Ranking 4 shapes of H₆⁵⁺

Shape I: Sites 1–6 are fixed at (0,1,0), (1,0,1), (1,2,1), (2,1,0), (2,1,2) and (3,2,1), in units of 1.4/√3.
Shape II: Sites 1–6 are fixed at (0,0,0), (0,2,2), (1,1,1), (1,1,3), (2,2,2) and (3,3,3), in units of 1.4/√3.
Shape III: Sites 1–6 are fixed at (0,1,0), (0,1,2), (1,0,1), (2,1,0), (3,0,1) and (3,2,1), in units of 1.4/√3.
Shape IV: Sites 1–6 are fixed at (0,1,1), (1,0,0), (1,2,2), (2,1,1), (3,0,2) and (3,2,2), in units of 1.4/√3.
Each site holds a proton. An electron in ℝ³ has H = −½Δ − Σ Zᵢ/rᵢ in atomic units, Zᵢ being the 6 charges and rᵢ its distances to them. How do I, II, III and IV rank by the ground energy E, and by E + U with the nuclear repulsion U?

Bounds are rounded outwards (lower ones down, upper ones up). Differences and the percentage come from the printed bounds.

First, each one's point group, its repulsion, and the upper bound from an atomic orbital exp(−Zᵢrᵢ) on the best site:
I (C₂): U = 8/1.4 + 4/√(7.84/3) + 2/√(15.68/3) + 1/√(21.56/3) is in [9.4364, 9.4365]. Site 3 feels the potential 3/1.4 + 2/1.62 ≈ 3.38, and gives E ≤ −3.43.
II (C₂): U = 6/1.4 + 2/√(7.84/3) + 2/√(15.68/3) + 2/√(21.56/3) + 2/2.8 + 1/4.2 is in [8.0961, 8.0962]. Site 3 feels the potential 3/1.4 + 1/1.62 + 1/2.8 ≈ 3.12, and gives E ≤ −3.23.
III (C₂): U = 5/1.4 + 4/√(7.84/3) + 2/√(15.68/3) + 4/√(21.56/3) is in [8.4126, 8.4127]. Site 3 feels the potential 3/1.4 + 1/1.62 + 1/2.29 ≈ 3.20, and gives E ≤ −3.30.
IV (C₁): U = 6/1.4 + 3/√(7.84/3) + 3/√(15.68/3) + 2/√(21.56/3) + 1/2.8 is in [8.5568, 8.5569]. Site 4 feels the potential 4/1.4 + 1/1.62 ≈ 3.47, and gives E ≤ −3.49.

By Lieb's monotonicity theorem, E can't fall if none of the 15 distances shrinks.
E(I) ≤ E(II): sending I's sites 1–6 to II's 1, 3, 4, 2, 5, 6 stretches R₁₃ from 1.4 to 2.68, R₁₄ from 1.62 to 2.29, R₁₅ from 2.29 to 2.8, R₁₆ from 2.68 to 4.2, R₂₆ from 2.29 to 2.8, R₃₆ from 1.62 to 2.29 and 1 more.
E(I) ≤ E(III): sending I's sites 1–6 to III's 2, 3, 5, 1, 4, 6 stretches R₁₃ from 1.4 to 2.68, R₃₄ from 1.4 to 2.68 and R₄₆ from 1.4 to 2.68.

Write E = −k²/2. Relative to −½Δ + k²/2, each k/rᵢ has the eigenvalue 1/n on the nth shell of Sturmians (hydrogen orbitals with exponent k) about its site. Raising these to 1/(N+1) past shell N can only strengthen the attraction, and dropping them only weaken it, so finite matrices enclose E (Birman–Schwinger). The table has these enclosures, and how many of the 6 pairs they order.
N | I | II | III | IV | by E | by E+U | time
2 | [−4.54, −3.13] | [−4.33, −2.67] | [−4.32, −2.72] | [−4.34, −2.75] | 0 | 0 | 40 ms
4 | [−4.280, −4.200] | [−3.87, −3.62] | [−3.92, −3.77] | [−3.97, −3.84] | 3 | 5 | 70 ms
6 | [−4.264, −4.243] | [−3.839, −3.803] | [−3.892, −3.865] | [−3.944, −3.920] | 6 | 6 | 0.2 s
8 | [−4.2595, −4.2498] | [−3.833, −3.819] | [−3.887, −3.874] | [−3.939, −3.927] | 6 | 6 | 1.3 s

With the best bounds above, the differences in E are IV − I in [0.310, 0.333], III − IV in [0.040, 0.065] and II − III in [0.041, 0.068]. So I < IV < III < II. The widest enclosure is 3.4% of the least difference between I and II, 0.4168. The single orbitals wrongly put IV below I. The differences in E + U are III − II in [0.248, 0.276], IV − III in [0.079, 0.105] and I − IV in [0.547, 0.569]. So II < III < IV < I.